Quantum Max Cut on a graph with 14 vertices and 24 edges

On 14 qubits, hᵢⱼ = (1 − SWAPᵢⱼ)/2 projects on a singlet. Bound the top eigenvalue λ of Σ hᵢⱼ over the 24 edges 1–2, 1–8, 1–11, 2–3, 2–12, 2–14, 3–4, 3–13, 4–5, 4–8, 4–9, 5–6, 5–7, 6–7, 6–9, 7–8, 8–9, 9–10, 10–11, 10–13, 11–12, 11–14, 12–13, 13–14.

Bounds are rounded outwards (lower ones down, upper ones up). Percentages come from the printed bounds, and the share of λ that the matching achieves is rounded down.

Any state's score bounds λ from below. A maximum cut, {1,3,5,7,9,10,12,14} | {2,4,6,8,11,13}, misses 4–8, 5–7, 9–10, and scores 21/2 as a product state. Singlets on the matching 1–8, 2–14, 3–4, 5–7, 6–9, 10–11, 12–13 leave 1/4 on the other edges, and score 7 + 17/4 = 11.25.

From above, a star of d edges has Σh ≤ (d+1)/2, so the positive parts of 2⟨h⟩ − 1 form a fractional matching. Its dual, yᵢ + yⱼ ≥ 1 with y = 1/2 on every vertex, gives λ ≤ (24 + 7)/2 = 15.5.

Squares of Hermitian operators are nonnegative, and expand by h² = h and {hᵢⱼ, hᵢₖ} = (hᵢⱼ + hᵢₖ − hⱼₖ)/2. Images are under the 12 symmetries generated by (12 14), (2 11)(3 10)(4 9)(5 6) and (1 3)(4 8)(5 7)(11 13).
  (5 − 2(h₁,₂ + h₂,₃ + h₂,₁₂ + h₂,₁₄))² = 25 − 10(h₁,₂ + h₂,₃ + h₂,₁₂ + h₂,₁₄) − 2(h₁,₃ + h₁,₁₂ + h₁,₁₄ + h₃,₁₂ + h₃,₁₄ + h₁₂,₁₄), weight 17, 3 images
  (9 − 5(h₁,₈ + h₇,₈) − 2(h₄,₈ + h₈,₉))² = 81 − 42.5(h₁,₈ + h₇,₈) − 20(h₄,₈ + h₈,₉) − 5(h₁,₄ + h₁,₉ + h₄,₇ + h₇,₉) − 12.5h₁,₇ − 2h₄,₉, weight 4, 3 images
  (3 − 2(h₅,₆ + h₅,₇ + h₆,₇))² = 9 − 6(h₅,₆ + h₅,₇ + h₆,₇), weight 28
The weighted sum is ≥ 0, with constant 3×17×25 + 3×4×81 + 28×9 = 2499. Dropping non-edges, each coefficient of −h should reach 170:
  1–2, 1–11, 2–3, 3–13, 10–11, 10–13: 17×10 = 170
  1–8, 3–4, 9–10: 4×42.5 = 170
  2–12, 2–14, 11–12, 11–14, 12–13, 13–14: 17×10 = 170
  4–5, 6–9, 7–8: 4×42.5 = 170
  4–8, 4–9, 8–9: 2×4×20 + 4×2 = 168, short by 2 each
  5–6, 5–7, 6–7: 28×6 = 168, short by 2 each
Since h ≤ 1, λ ≤ (2499 + 12)/170 < 14.7706.

Diagonalization certifies 13.7017 ≤ λ ≤ 13.7018. Measured from the lower end, the stars are 13% off and these squares 7.8%. At level k of a hierarchy, a semidefinite program finds the best sum of squares of degree-k polynomials in Paulis or swaps:
  Pauli level 1 (21 moments): λ ≤ 20.3040, 48% off
  swap level 1 (447 moments, 0.2 s): λ ≤ 14.0890, 2.8% off
  Pauli level 2 (447 moments, 0.6 s): λ ≤ 13.8766, 1.3% off

Uncertified ⟨h⟩ at swap level 1 (in brackets, the top eigenstate), for one edge of each symmetry class: 0.59 (0.61) on 1–2, 0.62 (0.41) on 1–8, 0.63 (0.61) on 2–12, 0.76 (0.82) on 4–5, 0.40 (0.45) on 4–8, 0.49 (0.45) on 5–6.

Total spin 7 scores 0. For each lower total spin S, the top eigenvalue, and its bound from swap level 1 with ⟨hS²⟩ = S(S+1)⟨h⟩ imposed:
  S = 6, irrep [13,1], dimension 14 − 1 = 13: x/2 ≈ 3.370, where x⁴ − 13x³ + 53x² − 77x + 28 = 0; bound 3.440
  S = 5, irrep [12,2], dimension 91 − 14 = 77: 6.234; bound 6.628
  S = 4, irrep [11,3], dimension 364 − 91 = 273: 8.789; bound 9.343
  S = 3, irrep [10,4], dimension 1001 − 364 = 637: 10.811; bound 11.473
  S = 2, irrep [9,5], dimension 2002 − 1001 = 1001: 12.448; bound 13.028
  S = 1, irrep [8,6], dimension 3003 − 2002 = 1001: 13.702; bound 13.980
  S = 0, irrep [7,7], dimension 3432 − 3003 = 429: 13.428; bound 13.931
Only S = 0 and 1 have bounds reaching λ.

By the printed squares alone, the matching achieves 11.25/14.7706 ≥ 76.1% of λ.